The one-dimensional exponential model of He₃³⁺

Three electrons on a continuous line repel by w(r) = exp(−r/3), in atomic units. Fixed nuclei of charges 2, 2 and 2 at x = −1.5, 0 and 1.5 attract each with v(x) = −2 exp(−|x + 1.5|/3) − 2 exp(−|x|/3) − 2 exp(−|x − 1.5|/3). E is the lowest doublet. Nuclear repulsion is not included.

Bounds, including those on v, orbital energies and Onsager's cost, are rounded outwards (lower ones down, upper ones up). Gaps and the percentage recovered come from the printed numbers.

Cutting the line at ±7 with Neumann conditions can only lower E, and v ≥ −0.632 outside. With one, two or three electrons out there, their repulsion dropped and the rest bounded as below, the energy is at least −7.150 − 0.632 = −7.782, −3.936 − 2 × 0.632 = −5.200 or −3 × 0.632 = −1.896. So a lower bound for |x| < 7 holds on the whole line, up to −7.782.

At the nuclei, v(0) = −2 exp(−0.5) − 2 − 2 exp(−0.5) = −4.426 and v(1.5) = −2 exp(−1) − 2 exp(−0.5) − 2 = −3.949. Inside the cuts, orbitals 1 to 4 have energies of at least −3.936, −3.279, −2.636, −2.010. Dropping w gives E ≥ −2 × 3.936 − 3.279 = −11.151.

Onsager: w is positive definite, so the three electrons with countercharges 0.9, 1.1 and 0.9 at −1.5, 0 and 1.5 have energy ≥ 0, self-terms included. In place of their repulsion, v becomes −1.1 exp(−|x + 1.5|/3) − 0.9 exp(−|x|/3) − 1.1 exp(−|x − 1.5|/3), at a cost of ½(3 + 0.9² + 1.1² + 0.9²)w(0) + 1.98w(1.5) + 0.81w(3) ≤ 4.414. The new levels inside the cuts give E ≥ −2 × 1.947 − 1.501 − 4.414 = −9.809, recovering 73% of w's effect (about 1.85).

A preliminary trial state gives E ≤ −9.3. Bazley's inequality w ≥ P[P(w + c)⁻¹P]⁻¹P − c holds for any projection P and shift c > 0. If P keeps the orbital products with energy under the cutoff −9.3 + 3c, all others stay at or above −9.3, and a finite matrix gives the bound. Projected singly, the pairs in the orbitals (1,1,2), even or odd under exchange, would trade means for harmonic means:
pair | number | ⟨w⟩ | 1/⟨1/(w + 0.02)⟩ − 0.02
(1,1) even | 1 | 0.741 | 0.698
(1,2) odd | 1.5 | 0.638 − 0.101 ≈ 0.537 | 0.499
(1,2) even | 0.5 | 0.638 + 0.101 ≈ 0.739 | 0.695
First order is about −11.151 + 0.741 + 1.5 × 0.537 + 0.5 × 0.739 ≈ −9.235. The cutoff −9.24 keeps seven doublets and gives −9.314. The best trial state's main configurations in the first eight orbitals have these uncertified weights.
orbitals | energy | in that matrix's lowest state | in the best trial state
(1,1,2) | −2 × 3.936 − 3.279 = −11.151 | 0.9483 | 0.9426
(1,2,3) | −3.936 − 3.279 − 2.636 = −9.851 | 0.0342 | 0.0370
(1,1,4) | −2 × 3.936 − 2.010 = −9.882 | 0.0175 | 0.0196
all others | – | under 0.0005 | 0.0008

Rayleigh–Ritz with walls at ±7 gives upper bounds, and gaps are relative to w's effect, 1.85.
c | cutoff | Neumann states | lower | upper | gap | time
0.02 | −9.24 | 7 | −9.314 | −9.299 | 0.81% | 40 ms
0.3 | −8.4 | 20 | −9.3050 | −9.3006 | 0.24% | 50 ms
0.7 | −7.2 | 54 | −9.3029 | −9.3011 | 0.097% | 60 ms
1.5 | −4.8 | 206 | −9.30195 | −9.30140 | 0.030% | 90 ms
3 | −0.3 | 852 | −9.30163 | −9.30148 | 0.0081% | 0.55 s
So −9.30163 ≤ E ≤ −9.30148. The trial state has ⟨Σw⟩ ≈ 1.77 and largest natural occupations 1.988, 1.000, 0.011, 0.001, with 0.924, 1.152 and 0.924 electrons nearest to x = −1.5, 0 and 1.5.

Moving the three nuclei gives:
spacings | nuclear repulsion | that plus E
0.5, 0.5 | 8w(0.5) + 4w(1) = 9.6380 | [−1.05587, −1.05563]
1, 1 | 8w(1) + 4w(2) = 7.7859 | [−2.27753, −2.27711]
1.5, 1.5 | 8w(1.5) + 4w(3) = 6.323763 | [−2.97787, −2.97771]
2, 2 | 8w(2) + 4w(4) = 5.1617 | [−3.37559, −3.37535]
3, 3 | 8w(3) + 4w(6) = 3.4844 | [−3.73179, −3.73158]
The total falls at each step outwards.